A lower bound from overlapping impurity models for a C₂₂H₁₆ anion with four hexagons in the Hubbard model

The neutral parent is C₂₂H₁₆, with the SMILES C=Cc1cccc2ccc3c(ccc4cccc(C=C)c43)c12. Its 22 carbons, numbered in that order, have one π orbital each, and the 25 bonds are 1–2–…–20, 3–22, 7–22, 10–21, 11–22, 14–21 and 18–21. The Hamiltonian is H = −t Σ hᵢⱼ + U Σ nᵢ↑nᵢ↓, where hᵢⱼ = Σσ (c†ᵢσ cⱼσ + h.c.) hops along a bond. Here t = 1 and U = 2, so energies are in units of t.

We bound E₀, the lowest energy of this finite lattice model with 23 π electrons, by writing H as small impurity models plus free electrons.

Bounds are rounded outwards (lower ones down, upper ones up). Gaps and their percentages come from the printed numbers.

The Hückel levels are ±2.537, ±2.258, ±1.802, ±1.667, ±1.516, ±1.247, ±1.213, ±1, ±0.719, ±0.634 and ±0.445, so 23 free electrons leave an open shell, with one in the orbital at 0.445. The best determinant found gives −17.663 and a matrix-product state of bond dimension 320 gives E₀ ≤ −19.080. The difference, 1.417, serves as the correlation energy.

Let P be the spin-summed density matrix of free electrons at a temperature τ. For τ = 0.5, the best of seven tried for single atoms, the chemical potential is 0.14 and the occupations, each rounded from its full value, are 1.99, 1.98, 1.96, 1.95, 1.93, 1.88, 1.87, 1.81, 1.69, 1.65, 1.52, 0.70, 0.54, 0.48, 0.30, 0.21, 0.20, 0.12, 0.09, 0.07, 0.03 and 0.02. In P, atom i is tied to just one other orbital, its bath fᵢ ∝ Σ Pᵢⱼcⱼ over j ≠ i. Since 2n↑n↓ = (n − 1)² + (n − 1), we take from H, for each atom, the two-orbital piece (nᵢ − 1)² − vΣσ(c†ᵢσfᵢσ + h.c.) + a(nᵢ − 1) + b(Σσ f†ᵢσfᵢσ − 1), with fᵢ normalized. What remains has no interaction, and the lowest energies of all the parts add up to a lower bound, although the fᵢ overlap. A piece's lowest energy is taken over all electron numbers. Below, fᵢ is row i of 100P, rounded and without its smallest entries, for the first of the equivalent atoms; v, a and b are tuned; and the slack is the piece's mean in the symmetry-averaged trial state less its bound.

atoms | fᵢ ∝ | v | a | b | energy ≥ | slack
1, 20 | 67c₂ − 10c₄ − 9c₂₂ + 4c₆ − 3c₃ | 0.33 | −0.43 | −0.22 | −0.3398 | 0.055
2, 19 | 67c₁ + 48c₃ − 6c₅ − 6c₁₁ − 4c₇ | 0.53 | −0.46 | −0.39 | −0.6729 | 0.049
3, 18 | 52c₄ + 48c₂ + 46c₂₂ − 14c₆ − 6c₁₂ − 5c₁₀ − 3c₁ − 3c₈ | 0.5 | −0.5 | −0.39 | −0.6202 | 0.083
4, 17 | 58c₅ + 52c₃ − 14c₇ − 10c₁ − 5c₁₁ + 4c₉ − 3c₆ | 0.43 | −0.44 | −0.32 | −0.4972 | 0.069
5, 16 | 58c₄ + 58c₆ − 14c₂₂ − 7c₈ − 6c₂ + 3c₁₀ | 0.52 | −0.43 | −0.38 | −0.6544 | 0.050
6, 15 | 58c₅ + 51c₇ − 14c₃ − 8c₉ + 4c₁ − 3c₄ − 3c₁₁ | 0.43 | −0.49 | −0.31 | −0.5003 | 0.076
7, 14 | 51c₆ + 50c₈ + 47c₂₂ − 14c₄ − 12c₁₀ − 5c₁₂ − 4c₂ + 3c₁₄ | 0.59 | −0.35 | −0.26 | −0.7830 | 0.058
8, 13 | 59c₉ + 50c₇ − 13c₁₁ − 7c₅ − 7c₂₁ + 4c₁₃ − 3c₃ | 0.42 | −0.48 | −0.3 | −0.4830 | 0.069
9, 12 | 59c₈ + 51c₁₀ − 13c₂₂ − 8c₆ − 6c₁₈ − 5c₁₄ + 4c₄ − 4c₁₂ | 0.45 | −0.49 | −0.34 | −0.5340 | 0.063
10, 11 | 51c₉ + 47c₁₁ + 46c₂₁ − 13c₁₃ − 12c₇ − 6c₁₉ − 5c₃ − 5c₁₇ + 3c₅ − 3c₁₅ | 0.51 | −0.51 | −0.4 | −0.6381 | 0.067
21, 22 | 47c₁₄ + 46c₁₀ + 46c₁₈ − 14c₁₆ − 13c₁₂ − 9c₂₀ − 7c₈ − 3c₂₂ | 0.54 | −0.49 | −0.35 | −0.6935 | 0.066

The 22 pieces add up to at least −12.8328. H's one-body matrix less theirs has eigenvalues e = −0.4435, −0.1507, 0.2727, 0.2741, 0.4066, 0.5131, 0.5574, 0.5982, 0.6047, 0.6074, 0.6096, 0.6107, 0.6499, 0.6527, 0.8553, 1.0003, 1.1206, 1.2937, 1.4700, 1.6496, 1.9980 and 2.3097, and the remainder is Σ e(n − 1) over those orbitals, plus (U/2)(23 − 22) = 1. With 23 electrons Σ e(n − 1) is at least −9.151, so E₀ ≥ 1 − 9.151 − 12.8328 = −20.9838. The 22 pieces' slacks add up to 1.410, which is 74% of the 1.9038 between this and the upper bound.

With P unrounded, τ sets how far the baths reach. A piece can also be a bond with its baths (orthogonalized to it and each other), any one-body terms and tuned shares of U. Each bound is found and verified in about 0.3 s for atoms and 1.5 s for bonds, and gaps are shares of the correlation energy.

τ | neighbours' share of Σ Pᵢⱼ², i ≠ j | E₀ ≥ from 22 atoms | gap | E₀ ≥ from 25 bonds | gap
0.1 | 88% | −21.514 | 172% | −20.278 | 85%
0.2 | 89% | −21.500 | 171% | −20.194 | 79%
0.3 | 91% | −21.287 | 156% | −20.099 | 72%
0.5 | 95% | −21.030 | 138% | −19.996 | 65%
0.7 | 97% | −21.067 | 140% | −20.005 | 65%
1 | 99% | −21.290 | 156% | −20.084 | 71%
2 | 99.9% | −21.700 | 185% | −20.259 | 83%

Without baths, the bounds and gaps are −27.630 (603%) for atoms, −25.098 (425%) for bonds, −22.450 (238%) for triples and −20.969 (133%) for connected sets of four. At best, −19.996 ≤ E₀ ≤ −19.080. At other U, the best of those temperatures give:

U | best determinant | E₀ ≤ | τ | E₀ ≥ from atoms | gap | τ | E₀ ≥ from bonds | gap
0.5 | −26.630 | −26.719 | 0.2 | −27.035 | 355% | 0.2 | −26.880 | 181%
1 | −23.633 | −23.992 | 0.3 | −24.803 | 226% | 0.3 | −24.379 | 108%
4 | −8.370 | −11.346 | 1 | −15.056 | 125% | 1 | −12.947 | 54%
8 | 0.824 | −1.786 | 2 | −6.658 | 187% | 2 | −4.163 | 91%